Lehmann's bounds on two ¹A′ levels of LiHeH⁴⁺ (triangle with sides R and 3R/2 at 90°, R = 1.25 bohr)

Two electrons move in the continuum around fixed nuclei: H is a distance R from He and Li is 3R/2 from it, at an angle of 90°, where R = 1.25. In atomic units Ĥ = h₁ + h₂ + 1/r₁₂, with h = −∇²/2 − 1/r_H − 2/r_He − 3/r_Li. Energies omit the nuclear repulsion, 2/1.25 + 6/1.875 + 3/2.2535 ≈ 6.131. The point group is Cs, with H at (1.40, 0, 0), He at (0.47, −0.84, 0) and Li at (−0.78, 0.56, 0). In the sector ¹A′ (totally symmetric), the levels are E₀ ≤ E₁ ≤ …, with each multiplet counted once. Enclose the lowest few together.

Energy bounds are rounded outwards (lower ones and ρ down, upper ones up), and certified gaps are rounded up. The height above E₀ and its percentage come from the printed bounds.

The states of h below −0.93 are counted by the eigenvalues above 1 of its Birman–Schwinger kernel. Expanding that in 1950 Sturmians, with a bound on the rest, shows that eigenvalue number 28 is at most 0.97, so there are only 27: 18×a′ + 9×a″. Gaussian orbitals |i⟩ approximate those, and 6×a′ + 2×a″ more allow for correlation. Bounds on their residuals prove h ≥ Σ eᵢ|i⟩⟨i| − 0.93(1 − P), where P projects on all 35. These are the main ones used below, with their radius about the centre of charge, their mean inverse distance from each kind of centre (which shows where they sit) and their e:

orbital | √⟨r²⟩ | ⟨1/r_H⟩ | ⟨1/r_He⟩ | ⟨1/r_Li⟩ | e
1a′ | 1.08 | 0.46 | 0.56 | 2.96 | −6.036
2a′ | 1.17 | 0.88 | 1.97 | 0.64 | −4.424
3a′ | 1.56 | 1.02 | 0.82 | 0.61 | −2.852
4a′ | 1.5 | 0.65 | 0.86 | 0.87 | −2.454
5a′ | 2.0 | 0.62 | 0.60 | 0.72 | −2.242
6a′ | 2.1 | 0.50 | 0.46 | 0.79 | −2.159

Without repulsion a configuration has its bare energy, the sum of its e. A state with an electron outside P is only known to lie above −6.036 − 0.93 = −6.966, a ceiling on every bound from these orbitals. Bazley's projection restores part of the repulsion: by Cauchy–Schwarz, 1/r₁₂ is at least the operator that is (Q r₁₂ Q)⁻¹ on a set Q of configurations and 0 elsewhere, so that replacement lowers every level.

Alone in Q, a configuration is lifted by 1/⟨r₁₂⟩, which is less than its true ⟨1/r₁₂⟩, while the others stay at their bare energies. The lowest few are:

sector | configuration | bare | ⟨r₁₂⟩ | bare + 1/⟨r₁₂⟩ | ⟨1/r₁₂⟩
¹A′ | (1a′)² | −6.036 − 6.036 = −12.072 | 0.7501 | −10.74 | 1.84
¹A′ | 1a′ 2a′ | −6.036 − 4.424 = −10.460 | 1.851 | −9.92 | 0.659
¹A′ | 1a′ 3a′ | −6.036 − 2.852 = −8.888 | 1.939 | −8.37 | 0.633
¹A′ | (2a′)² | −4.424 − 4.424 = −8.848 | 1.096 | −7.94 | 1.25
¹A′ | 1a′ 4a′ | −6.036 − 2.454 = −8.490 | 1.720 | −7.91 | 0.867
¹A′ | 1a′ 5a′ | −6.036 − 2.242 = −8.278 | 1.901 | −7.75 | 0.730
¹A′ | 1a′ 6a′ | −6.036 − 2.159 = −8.195 | 1.798 | −7.64 | 0.774

That projection supplies a ρ ≤ Eₙ. Take the lowest n Ritz functions ψ of K correlated Gaussians, with upper bounds λ and residuals r = (Ĥ − λ)ψ. If their matrix of (Ĥ − x)(Ĥ − ρ) has k negative eigenvalues, then at least k levels lie between x and ρ, so Eₙ₋ₖ > x. That is Lehmann's bound. Even with half its kinetic energy, h is certified to stay above −11.9. So with T the electrons' kinetic energy and any s > 0, Ĥ + c ≥ (T + s)/2 for c = 23.8 + s/2. Dividing the product by Ĥ + c gives a weighted bound, in which (ρ + c)μ takes the place of ‖r‖² when x is near λ, for a certified μ ≥ 2⟨r|(T + s)⁻¹|r⟩. For comparison, "one by one" estimates the gap from applying that to single functions from the top down, each taking as its ρ the better of the result for the level above and Bazley's bound on it.

¹A′ has 24·25/2 (a′⊗a′) + 11·12/2 (a″⊗a″) = 366 configurations. With Q made from the lowest orbitals:

orbitals | size of Q | E₀ ≥ | E₁ ≥ | E₂ ≥
1 | 1 | −10.739 | −10.460 | −8.888
2 | 3 | −10.728 | −9.882 | −8.888
3 | 6 | −10.727 | −9.882 | −8.490
4 | 7 | −10.726 | −9.882 | −8.490
6 | 16 | −10.705 | −9.854 | −8.366
9 | 31 | −10.683 | −9.849 | −8.363
13 | 55 | −10.682 | −9.848 | −8.352
27 | 216 | −10.668 | −9.841 | −8.350
31 | 286 | −10.649 | −9.830 | −8.343
35 | 366 | −10.560 | −9.811 | −8.339

Take n = 2, ρ = −8.339, s = 5 and c = 26.3. In brackets is each Ritz value's gap to its weighted lower bound, with both rounded outwards:

K | λ₀ | λ₁ | seconds
8 | −10.363 (1.288) | −9.669 (1.796) | 0.3
16 | −10.421 (0.252) | −9.736 (0.523) | 0.7
32 | −10.434 (0.060) | −9.760 (0.114) | 1.4
64 | −10.4370 (0.0071) | −9.764 (0.017) | 3.6
128 | −10.43737 (0.00094) | −9.7648 (0.0023) | 11
256 | −10.437417 (0.000098) | −9.76492 (0.00025) | 42

At K = 256, the certified gaps compare with the estimates from the matrix's diagonal alone:

level | ‖r‖²/(ρ − λ) | unweighted gap | μ(ρ + c)/(ρ − λ) | weighted gap | one by one
E₀ | 0.546/2.098417 ≈ 0.26 | 0.27 | 1.14×10⁻⁵·17.961/2.098417 ≈ 9.8×10⁻⁵ | 0.000098 | 0.00028
E₁ | 0.591/1.42592 ≈ 0.41 | 0.42 | 1.90×10⁻⁵·17.961/1.42592 ≈ 0.00024 | 0.00025 | 0.00024

level | leading configurations (uncertified) | best enclosure | height above E₀
E₀ | (1a′)² 86%, 1a′ 2a′ 11% | [−10.437515, −10.437417] | —
E₁ | 1a′ 2a′ 86%, (1a′)² 10% | [−9.76517, −9.76492] | [0.672247, 0.672595] (±0.026%)